A waveguide of width 3 with three bulges

x | 0 | 2 | 8 | 9 | 12 | 18 | 24 | 26 | 29 | 32 | 34
ceiling | 3 | 4 | 2 | 5 | 2 | 2 | 1 | 1 | 3 | 4 | 3
floor | 0 | 0 | 0 | 0 | 0 | 0 | 0 | 0 | 0 | 0 | 0

Two hard walls run straight between these heights, and level beyond them. Bound the eigenvalues λₙ of −∇² below the continuum.

Bounds are rounded outwards (lower ones down, upper ones up), and all levels with the potential V are rounded down. Gaps and percentages come from the printed numbers.

The continuum's edge is π²/9 = 1.096623. A cross-section of width w costs at least V = π²/w², so the lowest level of −f″ + Vf is a lower bound. Trial states f(x) times the local transverse ground state instead see W = V + (π²(a² + ab + b²)/3 + (a − b)²/4)/w², where a and b are the floor's and ceiling's slopes. So every level of −f″ + Wf is an upper bound (Born–Huang).

x | w | a, b | Ww²
0 to 2 | 3 to 4 | 0, 1/2 | 13π²/12 + 1/16 = 10.75
2 to 8 | 4 to 2 | 0, −1/3 | 28π²/27 + 1/36 = 10.26
8 to 9 | 2 to 5 | 0, 3 | 4π² + 9/4 = 41.73
9 to 12 | 5 to 2 | 0, −1 | 4π²/3 + 1/4 = 13.41
12 to 18 | 2 | 0, 0 | π² = 9.870
18 to 24 | 2 to 1 | 0, −1/6 | 109π²/108 + 1/144 = 9.968
24 to 26 | 1 | 0, 0 | π² = 9.870
26 to 29 | 1 to 3 | 0, 2/3 | 31π²/27 + 1/9 = 11.44
29 to 32 | 3 to 4 | 0, 1/3 | 28π²/27 + 1/36 = 10.26
32 to 34 | 4 to 3 | 0, −1/2 | 13π²/12 + 1/16 = 10.75

At the energy edge − κ², the solution that decays on the left starts with f′/f = κ. By Sturm, a level lies lower exactly if f has a node or ends with f′/f < −κ. In unit steps, integrate with each step's least V at κ = 0.52, and with its largest W at κ = 0.2. The integration carries unrounded values.

to x | w there | least V | f′/f | largest W | f′/f
1 | 7/2 | 0.806 | 0.328 | 1.195 | 0.279
2 | 4 | 0.617 | 0.076 | 0.878 | 0.068
3 | 11/3 | 0.617 | −0.138 | 0.763 | −0.239
4 | 10/3 | 0.734 | −0.272 | 0.924 | −0.505
5 | 3 | 0.888 | −0.288 | 1.140 | −0.831
6 | 8/3 | 1.097 | −0.054 | 1.443 | −1.866
7 | 7/3 | 1.388 | 0.442 | 1.885 | node
8 | 2 | 1.813 | 0.894 | 2.566 | –
9 | 5 | 0.395 | 0.189 | 10.432 | –
10 | 4 | 0.395 | −0.260 | 0.838 | –
11 | 3 | 0.617 | −0.673 | 1.490 | –
12 | 2 | 1.097 | −1.114 | 3.352 | –
13 | 2 | 2.467 | −0.066 | 2.467 | –
14 | 2 | 2.467 | 1.079 | 2.467 | –
15 | 2 | 2.467 | 1.264 | 2.467 | –
16 | 2 | 2.467 | 1.280 | 2.467 | –
17 | 2 | 2.467 | 1.281 | 2.467 | –
18 | 2 | 2.467 | 1.281 | 2.467 | –
19 | 11/6 | 2.467 | 1.281 | 2.966 | –
20 | 5/3 | 2.936 | 1.443 | 3.588 | –
21 | 3/2 | 3.553 | 1.643 | 4.430 | –
22 | 4/3 | 4.386 | 1.881 | 5.607 | –
23 | 7/6 | 5.552 | 2.170 | 7.323 | –
24 | 1 | 7.251 | 2.532 | 9.968 | –
25 | 1 | 9.870 | 3.006 | 9.870 | –
26 | 1 | 9.870 | 3.007 | 9.870 | –
27 | 5/3 | 3.553 | 1.687 | 11.443 | –
28 | 7/3 | 1.813 | 1.066 | 4.119 | –
29 | 3 | 1.097 | 0.664 | 2.102 | –
30 | 10/3 | 0.888 | 0.439 | 1.140 | –
31 | 11/3 | 0.734 | 0.237 | 0.924 | –
32 | 4 | 0.617 | 0.009 | 0.763 | –
33 | 7/2 | 0.617 | −0.214 | 0.878 | –
34 | 3 | 0.806 | −0.299 | 1.195 | –

The first ends above −0.52 with no node, so no level is below 0.8262. The second has a node, so λ₁ ≤ 1.057. These and finer steps give these levels, where with V only the first is a bound:

step | levels with V | with W
1 | 0.8289, 0.8495, 0.8551 | 1.0530, 1.0624
1/4 | 0.8966, 0.9018, 0.9901 | 0.9807, 0.9890
1/32 | 0.9140, 0.9194, 1.0505 | 0.9616, 0.9694

Cutting off a lead 1.5 widths down with a Robin wall of coefficient κ leaves a tail that costs at least its threshold minus κ². So λₙ is at least the smaller of that and the cut region's n-th level, which finite elements bound by Lehmann–Goerisch. The same functions, with tails that decay at the rate κ, give upper bounds. Binding is the edge minus the upper bound.

n | κ | lower | upper | binding/edge | gap/binding
1 | 0.3889 | 0.945340 | 0.945341 | 13.8% | 0.00066%
2 | 0.3791 | 0.952825 | 0.952827 | 13.1% | 0.0014%

Neumann cuts at x = 0 and 34 leave level 3 at or above 1.332, so exactly two levels lie below the edge. Of the binding energies of the first two, in steps of 1/32, V gives 121% and 123%, and W gives 89% and 88%. The stepped V also has one spurious level.